Density-matrix bounds for CH₃BH as C–B–H1 bends, (5e, 6o)

The model geometry is Cs, with these bond lengths in Å: B–C 1.55; B–H1 1.20; C–H2, C–H3 1.10; C–H4 1.10. Angles: H4–C–B 116°, H2–C–B 109°, H1–B–C 127°. Dihedrals: H2–C–B–H1 57°, H4–C–B–H1 180°. From there the angle C–B–H1 is set to θ = 90°, 105°, 120°, 135°, 150°, 165° and 180°, the two arms turning rigidly. At each point H is the Coulomb Hamiltonian of 5 electrons in the 6 natural orbitals of a ²A′ CASSCF/cc-pVDZ solution, with 5 inner orbitals (4 a′, 1 a″) kept full. This finite model is defined by its integrals in double precision, and its lower bounds say nothing about the continuum.

Orbitals at 120° (Cs labels; main atomic weights; outer means beyond the valence shells):
1 (a′): σ(B–C); C 2p 45%, B 2s 26%
2 (a′): σ(B–H1); H1 1s 48%, B 2p 34%
3 (a′): on B; B 2p 72%, B 2s 23%
4 (a′): σ*(B–H1); H1 1s 47%, B 2p 27%
5 (a′): σ*(B–C); B 2p 41%, C 2p 25%, C 2s 14%
6 (a″): partly outer

E(θ) is H's lowest doublet eigenvalue, in millihartree (mEh) from −64.808 hartree. The correlation energy will mean its depth below Φ, the high-spin determinant of these orbitals with most weight in that state. How do the lower bounds hold up along this path, and what do they prove about its shape?

Energy bounds are rounded outwards (lower ones down, upper ones up). The gaps and percentages that follow come from the printed numbers.

⟨H⟩ is linear in the one- and two-electron density matrices (the moments), so its minimum under conditions that every state obeys is a lower bound, here certified in interval arithmetic. The minimizing moments are called the optimum. With annihilators a, occupations n = a†a and their total N, ⟨B†B⟩ ≥ 0 for any linear combination B of monomials aa (D), a†a† (Q) or a†a (G). For aaa (T1) or a†aa (T2), the three-electron terms cancel in ⟨B†B + BB†⟩ ≥ 0. With S_z = S = 1/2, the sum rules are ⟨X(N↑ − 3)⟩ = ⟨X(N↓ − 2)⟩ = ⟨XS₊⟩ = 0 for X = 1 or a†a.

Full CI gives the trial state Ψ (²A′), which is numerically exact, so the gaps below are the lower bounds' own slack.
θ | natural occupations | weight of Φ | correlation energy | E ≤
90° | 1.99 1.97 1.00 0.02 0.01 0.01 | 0.98 | 35.8 | −3.346
105° | 1.99 1.97 1.00 0.02 0.01 0.01 | 0.98 | 34.1 | −24.528
120° | 1.99 1.97 1.00 0.02 0.01 0.01 | 0.98 | 33.5 | −33.046
135° | 1.99 1.97 1.00 0.02 0.01 0.01 | 0.98 | 33.8 | −32.415
150° | 1.99 1.97 1.00 0.02 0.01 0.01 | 0.98 | 35.2 | −25.783
165° | 1.98 1.97 1.00 0.03 0.01 0.01 | 0.97 | 37.4 | −17.552
180° | 1.98 1.97 1.00 0.03 0.01 0.01 | 0.97 | 38.6 | −14.153

Lower bounds, with each gap as a share of the correlation energy:
θ | DQ | DQG | DQG+T1 | DQG+T1+T2
90° | −32.2 (81%) | −5.170 (5.1%) | −3.789 (1.2%) | −3.352 (0.017%)
105° | −49.3 (73%) | −26.455 (5.7%) | −24.910 (1.1%) | −24.533 (0.015%)
120° | −57.6 (73%) | −35.13 (6.2%) | −33.390 (1.0%) | −33.050 (0.012%)
135° | −58.3 (77%) | −34.49 (6.1%) | −32.739 (0.96%) | −32.419 (0.012%)
150° | −53.4 (78%) | −27.680 (5.4%) | −26.109 (0.93%) | −25.786 (0.0085%)
165° | −46.6 (78%) | −19.247 (4.5%) | −17.886 (0.89%) | −17.556 (0.011%)
180° | −43.7 (77%) | −15.718 (4.1%) | −14.483 (0.85%) | −14.156 (0.0078%)
mean seconds | 0.1 | 0.2 | 0.3 | 2.3

Next is the DQG optimum, uncertified. An eigenvalue is the least value of a condition's mean square over B with coefficients of norm 1 (– if above −10⁻⁵).
θ | DQG gap | largest difference from Ψ's occupations | T1 eigenvalue | T2 eigenvalue | gap closed by T1
90° | 1.824 | 0.0023 | −0.0022 | −0.0036 | 76%
105° | 1.927 | 0.0019 | −0.0022 | −0.0036 | 80%
120° | 2.084 | 0.0018 | −0.0024 | −0.0040 | 83%
135° | 2.075 | 0.0017 | −0.0025 | −0.0045 | 84%
150° | 1.897 | 0.0018 | −0.0030 | −0.0049 | 83%
165° | 1.695 | 0.0021 | −0.0044 | −0.0065 | 80%
180° | 1.565 | 0.0024 | −0.0050 | −0.0079 | 79%

At 90°, Ψ has the leading weights |221000⟩ 0.978, |201200⟩ 0.0064, |201002⟩ 0.0034 (digits are occupations of that point's natural orbitals, in order). The DQG optimum violates T1, for example on orbitals 1 [σ(B–C)], 2 [σ(B–H1)], 4 [σ*(B–H1)], 5 [σ*(B–C)] and 6 [partly outer]. Take B₁ = a₆↓a₅↑a₂↑, B₂ = a₆↓a₄↑a₂↑ and B₃ = a₆↓a₅↑a₁↑ (braces are anticommutators).
rounded mean of | Ψ | DQG
{B₁†, B₁} = n₂↑n₅↑n₆↓ + (1−n₂↑)(1−n₅↑)(1−n₆↓) = 1 − n₂↑ − n₅↑ − n₆↓ + n₂↑n₅↑ + n₂↑n₆↓ + n₅↑n₆↓ | 0.00910 | 0.00844
{B₂†, B₂} = n₂↑n₄↑n₆↓ + (1−n₂↑)(1−n₄↑)(1−n₆↓) | 0.00148 | 0.00091
{B₃†, B₃} = n₁↑n₅↑n₆↓ + (1−n₁↑)(1−n₅↑)(1−n₆↓) | 0.00177 | 0.00052
{B₁†, B₂} = [n₂↑n₆↓ − (1−n₂↑)(1−n₆↓)]a†₅↑a₄↑ = −(1 − n₂↑ − n₆↓)a†₅↑a₄↑ | 0.00223 | 0.00217
{B₁†, B₃} = [n₅↑n₆↓ − (1−n₅↑)(1−n₆↓)]a†₂↑a₁↑ = −(1 − n₅↑ − n₆↓)a†₂↑a₁↑ | 0.00069 | 0.00107
{B₂†, B₃} = [n₆↓ + (1−n₆↓)]a†₂↑a†₄↑a₅↑a₁↑ = a†₂↑a†₄↑a₅↑a₁↑ | −0.00107 | −0.00077
For B = B₁ − 2B₂ − 2B₃, the last column gives ⟨B†B + BB†⟩ = 0.00844 + 4×0.00091 + 4×0.00052 − 4×0.00217 − 4×0.00107 − 8×0.00077 = −0.00496, against 0.00186 in Ψ. Alone, this 3×3 block, the better of two tried, gives E ≥ −5.129, closing 2.2% of the gap.

At 120°, where the DQG gap is largest in mEh, Ψ has the leading weights |221000⟩ 0.980, |201200⟩ 0.0063, |021020⟩ 0.0042. The DQG optimum violates T1, for example on orbitals 1 [σ(B–C)], 4 [σ*(B–H1)], 5 [σ*(B–C)] and 6 [partly outer]. Take B₁ = a₆↓a₄↑a₁↑ and B₂ = a₆↓a₅↑a₁↑.
rounded mean of | Ψ | DQG
{B₁†, B₁} = n₁↑n₄↑n₆↓ + (1−n₁↑)(1−n₄↑)(1−n₆↓) = 1 − n₁↑ − n₄↑ − n₆↓ + n₁↑n₄↑ + n₁↑n₆↓ + n₄↑n₆↓ | 0.0052 | 0.0035
{B₂†, B₂} = n₁↑n₅↑n₆↓ + (1−n₁↑)(1−n₅↑)(1−n₆↓) | 0.0004 | −0.0001
{B₁†, B₂} = [n₁↑n₆↓ − (1−n₁↑)(1−n₆↓)]a†₄↑a₅↑ = −(1 − n₁↑ − n₆↓)a†₄↑a₅↑ | 0.0011 | 0.0012
The last column's −0.0001 for B₂ is already impossible, and the cross term makes it worse. For B = B₁ − 2B₂, ⟨B†B + BB†⟩ = 0.0035 − 4×0.0001 − 4×0.0012 = −0.0017, against 0.0024 in Ψ. Alone, this 2×2 block gives E ≥ −35.11, closing 1.0% of the gap.

That optimum also violates T2, for example on orbitals 1 [σ(B–C)], 2 [σ(B–H1)] and 5 [σ*(B–C)]. Take B₁ = a†₂↓a₅↑a₂↑ and B₂ = a†₂↓a₅↑a₁↑.
rounded mean of | Ψ | DQG
{B₁†, B₁} = n₂↑(1−n₂↓)n₅↑ + (1−n₂↑)n₂↓(1−n₅↑) = n₂↓ − n₂↑n₂↓ + n₂↑n₅↑ − n₂↓n₅↑ | 0.0008 | 0.0008
{B₂†, B₂} = n₁↑(1−n₂↓)n₅↑ + (1−n₁↑)n₂↓(1−n₅↑) | 0.0008 | 0.0007
{B₁†, B₂} = [(1−n₂↓)n₅↑ − n₂↓(1−n₅↑)]a†₂↑a₁↑ = −(n₂↓ − n₅↑)a†₂↑a₁↑ | −0.0005 | −0.0012
In the last column the cross term's size exceeds the Cauchy–Schwarz limit √(0.0008×0.0007) = 0.0007. For B = B₁ + B₂, ⟨B†B + BB†⟩ = 0.0008 + 0.0007 − 2×0.0012 = −0.0009, against 0.0006 in Ψ. Alone, this 2×2 block gains next to nothing.

At 180°, Ψ has the leading weights |221000⟩ 0.972, |211100⟩ 0.0053, |201200⟩ 0.0051. The DQG optimum violates T2, for example on orbitals 2 [σ(B–H1)], 3 [B 2p] and 6 [partly outer]. Take B₁ = a†₂↑a₆↓a₃↓ and B₂ = a†₆↑a₃↓a₂↓.
rounded mean of | Ψ | DQG
{B₁†, B₁} = (1−n₂↑)n₃↓n₆↓ + n₂↑(1−n₃↓)(1−n₆↓) = n₂↑ − n₂↑n₃↓ − n₂↑n₆↓ + n₃↓n₆↓ | 0.9805 | 0.9847
{B₂†, B₂} = n₂↓n₃↓(1−n₆↑) + (1−n₂↓)(1−n₃↓)n₆↑ | 0.0066 | 0.0022
{B₁†, B₂} = [n₃↓ + (1−n₃↓)]a†₆↑a†₆↓a₂↓a₂↑ = a†₆↑a†₆↓a₂↓a₂↑ | −0.0681 | −0.0715
In the last column the cross term's size exceeds the Cauchy–Schwarz limit √(0.9847×0.0022) = 0.0465. For B = B₁ + 10B₂, ⟨B†B + BB†⟩ = 0.9847 + 100×0.0022 − 20×0.0715 = −0.2253, against 0.2785 in Ψ. Alone, this 2×2 block, the better of two tried, gives E ≥ −15.626, closing 5.9% of the gap.

One point's lower bound and another's upper bound enclose E(180°) − E(120°), which the trial energies put at 18.893.
conditions | at least | at most | width over that
DQG | −15.718 − (−33.046) = 17.328 | −14.153 − (−35.13) = 20.977 | 19%
DQG+T1 | −14.483 − (−33.046) = 18.563 | −14.153 − (−33.390) = 19.237 | 3.6%
DQG+T1+T2 | −14.156 − (−33.046) = 18.89 | −14.153 − (−33.050) = 18.897 | 0.037%
DQG+T1 proves that 120° is the lowest of these points in this orbital space, whereas DQG cannot rule out 135°.